Glauber dynamics of the Ising model with mixed couplings in a field on the square lattice with diagonals

Every site of the square lattice with diagonals (each site has 4 axial bonds and 4 diagonal bonds) has a spin + or −. A configuration's weight has a factor 2/3 per axial bond with equal spins, 10/9 per diagonal bond with equal spins and 3 per +. At rate 1 each site is redrawn given the rest. Bound the generator's least nonzero decay rate Δ, for all large periodic systems whose sides are multiples of 6 cells.

All bounds and ranges are rounded outwards (lower limits down, upper ones up). The percentage width comes from the printed bounds.

Dobrushin's bound. A one-site difference between two coupled copies heals at rate 1. It spreads to a neighbour no faster than its influence, the total variation by which it changes that neighbour's law. So Δ ≥ 1 − Σ influence. Throughout, outside neighbours are treated as independent, even if shared or adjacent, which only adds cases. A site's law, as one neighbour (the partner) changes, with one row for each value of its odds:
other neighbours | odds +:− without the partner | P(+) if the partner is +, − | influence (decimals rounded up)
axial bond (largest only):
axial +++, diagonal ++++ | 80000:59049 | 160000/337147, 40000/59683 | 0.1957
axial +++, diagonal +++− | 800:729 | 1600/3787, 400/643 | 0.1996
axial +++, diagonal ++−− | 8:9 | 16/43, 4/7 | 60/301
axial +++, diagonal +−−− | 18:25 | 12/37, 27/52 | 375/1924
axial +++, diagonal −−−− | 729:1250 | 243/868, 2187/4687 | 0.1867
axial ++−, diagonal ++−− | 2:1 | 4/7, 3/4 | 5/28
axial ++−, diagonal +−−− | 81:50 | 27/52, 243/343 | 0.1893
axial ++−, diagonal −−−− | 6561:5000 | 2187/4687, 19683/29683 | 0.1965
diagonal bond (largest only):
axial ++++, diagonal +++ | 16000:19683 | 160000/337147, 1600/3787 | 0.0521
axial ++++, diagonal ++− | 160:243 | 1600/3787, 16/43 | 0.0505
axial ++++, diagonal +−− | 8:15 | 16/43, 12/37 | 76/1591
axial +++−, diagonal +++ | 4000:2187 | 40000/59683, 400/643 | 0.0482
axial +++−, diagonal ++− | 40:27 | 400/643, 4/7 | 228/4501
axial +++−, diagonal +−− | 6:5 | 4/7, 27/52 | 19/364
axial +++−, diagonal −−− | 243:250 | 27/52, 2187/4687 | 0.0527
axial ++−−, diagonal −−− | 2187:1000 | 243/343, 19683/29683 | 0.0454
With the largest influences rounded up, 1 − (4·0.1996 + 4·0.0527) is about −0.0092, so it fails.

Pairs. Minus the generator is a sum H of projectors hₓ = 1 − (conditional average over site x), which commute unless adjacent, so H² ≥ H + Σ{h,h′} over bonds. Also {h,h′} ≥ −c(h + h′), with c the two sites' maximal correlation given the rest. The largest distinct values:
bond | their odds without each other | joint weights | c²
axial | 800:729, 800:729 | [[640000,874800], [874800,531441]] | 0.03983
diagonal | 243:250, 243:250 | [[59049,54675], [54675,62500]] | 0.00277
So the largest c on each bond equals the largest influence, and this gains nothing on Dobrushin.

Clusters. A semidefinite program shares the products in H² among the bonds and the connected sets of k sites, so that each set's Σb{h,h′} + Σah is ≥ 0 for every boundary. Then Δ ≥ 1 − Σa, summed over the sets that contain a site.
k | shapes | boundary cases | Δ ≥ (each a constant) | Δ ≥ (each a depends on the neighbours) | unknowns in the latter | seconds
2 | 2 | 420 | fails (≈ −0.0088) | 0.140 | 80 | 0.7
3 | 4 | 15160 | 0.0149 | 0.167 | 512 | 90
Without the positive products of non-neighbours, k = 3 gives 0.164.

Upper bound. Δ ≤ ⟨H²⟩/⟨H⟩ for any test function. Take Σεₓuₓ, with u = 1, −1 on +, − and ε changing sign across axial bonds only. With dₓ = hₓuₓ, the ratio is 1 + 2Σ_bonds Re(ε*ε′)⟨dd′⟩/Σ_sites |ε|²⟨d²⟩. Each average lies between its extremes over all boundary conditions of a surrounding patch:
patch | ⟨d²⟩ | ⟨dd′⟩ axial | ⟨dd′⟩ diagonal | Δ ≤
14 sites (0.08 s) | 0.529 to 0.874 | 0.085 to 0.149 | −0.0418 to −0.018 | 0.529
20 sites (2 s) | 0.625 to 0.862 | 0.092 to 0.135 | −0.04 to −0.0204 | 0.479
Per cell, the last is 1 + (−4·0.092 − 4·0.0204)/(0.862). So 0.167 ≤ Δ ≤ 0.479, a width of 65% of the upper bound.